Grand potential of free fermions on the stacked dice lattice at T = 1/2

The infinite stacked dice lattice has sites A, B and C in each cell (r₁,r₂,r₃). The bonds are A–A(0,0,1), A–B, A–B(−1,0,0), A–B(0,−1,0), B–B(0,0,1), B–C, B–C(−1,0,0), B–C(0,−1,0), C–C(0,0,1) and their translates, where a bare letter means cell 0. Spinless fermions hop with the one-particle matrix h, whose elements are −1 on every bond, with site energies 2 measured from the chemical potential. With Boltzmann's constant 1, bound W = 1 − T ln 2 − Ω, where Ω is the grand potential per site.

Bounds are rounded outwards (lower ones down, upper ones up), and the gaps between them come from the printed numbers.

Over h's eigenvalues ε, Ω = ⟨ε⟩/2 − T⟨ln 2cosh(ε/2T)⟩. So W is the mean of g(x) = (1/2) ln cosh(√x) over the spectrum of x = h². As a sum of T ln(1 + x/ν²) over Matsubara frequencies ν, g has derivatives of alternating sign. The absolute entries of h map the site weights (2, 3, 2) to (17, 24, 17), at most 17/2 times as much, so x ≤ 289/4.

Summing the squares in a row of hᵏ gives the diagonal of h²ᵏ.
At A and C, h²: 2² + 5×1² = 9; h⁴: 9² + 5×4² + 9×2² + 11×1² = 208; h⁶: 38² + 3×28² + 2×24² + 9×12² + 17×6² + 3×4² + 24×3² + 6×2² + 2×1² = 7146.
At B, h²: 2² + 8×1² = 12; h⁴: 12² + 8×4² + 18×2² + 2×1² = 346; h⁶: 56² + 2×33² + 6×28² + 18×12² + 14×6² + 6×4² + 12×3² + 12×2² + 2×1² = 13368; h⁸: 346² + 2×200² + 6×160² + 6×104² + 12×100² + 2×64² + 12×48² + 6×32² + 12×24² + 24×16² + 12×12² + 32×8² + 18×4² + 2×1² = 597318.

For k = 0, 1, …, the moments mₖ = ⟨xᵏ⟩ begin 1, 10, 254, 9220, 402502, 19493740, 1006762124, 54302623560. The means of (289/4 − x)xᵏ begin 249/4, 937/2, 18263/2, 263643, 19174059/2, 401660591.

A Gauss, Radau or Lobatto rule replaces the spectrum by a few weighted nodes with the same moments up to order K, fixing none, one or both ends of x's range as nodes. The others are the roots of a polynomial that is orthogonal under the weight which vanishes at those ends. The rule integrates a Hermite interpolant of g, whose remainder has one sign, so rules with a node at 0 give lower bounds and the others upper bounds.
K = 1: Lobatto gives (249/289) g(0) + (40/289) g(289/4), so W ≥ 0.540.
   Gauss gives g(10), so W ≤ 1.236.
K = 2: Radau gives (77/127) g(0) + (50/127) g(127/5), so W ≥ 0.855.
   Radau gives 0.9618 g(1874/249) + 0.03822 g(289/4) ≈ 0.9879 + 0.1492, so W ≤ 1.138.
K = 3: Lobatto gives 0.5289 g(0) + 0.4556 g(19.49) + 0.01550 g(289/4) ≈ 0 + 0.8478 + 0.0605, so W ≥ 0.908.
   Gauss, from the roots of 77x² − 3340x + 13842, gives 0.8428 g(4.641) + 0.1572 g(38.74) ≈ 0.6214 + 0.4347, so W ≤ 1.057.
K = 4: Radau, from the roots of 6921x² − 420785x + 4306777, gives 0.4311 g(0) + 0.49431 g(13.026) + 0.07455 g(47.77) ≈ 0 + 0.7209 + 0.2318, so W ≥ 0.952.
   Radau, from the roots of x² − 34.77258x + 115.0113, gives 0.78122 g(3.7016) + 0.21124 g(31.071) + 0.0075407 g(289/4) ≈ 0.489 + 0.516 + 0.029, so W ≤ 1.034.
K = 5: Lobatto, from the roots of x² − 51.930x + 449.42, gives 0.3936 g(0) + 0.49882 g(10.973) + 0.10384 g(40.957) + 0.003783 g(289/4) ≈ 0 + 0.6536 + 0.2963 + 0.0148, so W ≥ 0.964.
   Gauss, from the roots of 1856861x³ − 142142270x² + 2424173257x − 5257854410, gives 0.6744 g(2.533) + 0.2813 g(21.15) + 0.04431 g(52.87) ≈ 0.317 + 0.549 + 0.146, so W ≤ 1.012.

Gaps are relative to the last row's midpoint, W ≈ 0.989, and some odd K are skipped.
K | W ≥ | W ≤ | gap/W
6 | 0.975 | 1.005 | 3.0%
7 | 0.979 | 0.997 | 1.8%
8 | 0.983 | 0.995 | 1.2%
10 | 0.9870 | 0.9912 | 0.42%
12 | 0.9880 | 0.9898 | 0.18%
14 | 0.98851 | 0.98919 | 0.069%
These rules and 14 exact moments took 0.4 s. The high-temperature series begins 5/2 − 127/12 + 922/9 − 3421267/2520 ≈ −1263, with growing terms. Over a range of T, K = 8 gives:
T | W ≥ | W ≤
2 | 0.516593 | 0.516595
1 | 0.77569 | 0.77622
1/2 | 0.983 | 0.995
1/4 | 1.105 | 1.145
1/8 | 1.167 | 1.230

Now reverse the hopping's sign on the B–C(0,−1,0) bonds.
At A and C, h²: 2² + 5×1² = 9; h⁴: 9² + 5×4² + 7×2² + 11×1² = 200; h⁶: 38² + 2×26² + 3×24² + 7×12² + 13×6² + 24×3² + 4×2² + 2×1² = 6234.
At B, h²: 2² + 8×1² = 12; h⁴: 12² + 8×4² + 14×2² + 2×1² = 330; h⁶: 56² + 2×33² + 4×26² + 2×24² + 14×12² + 6×6² + 12×3² + 8×2² + 2×1² = 11544.
The moments become 1, 10, 730/3, 8004, 907474/3, 12301420, …, first differing at m₂. With the same K for both models, it takes K = 10 to prove that this lowers Ω, by W ≥ 0.9928 against the old bound, W ≤ 0.9912.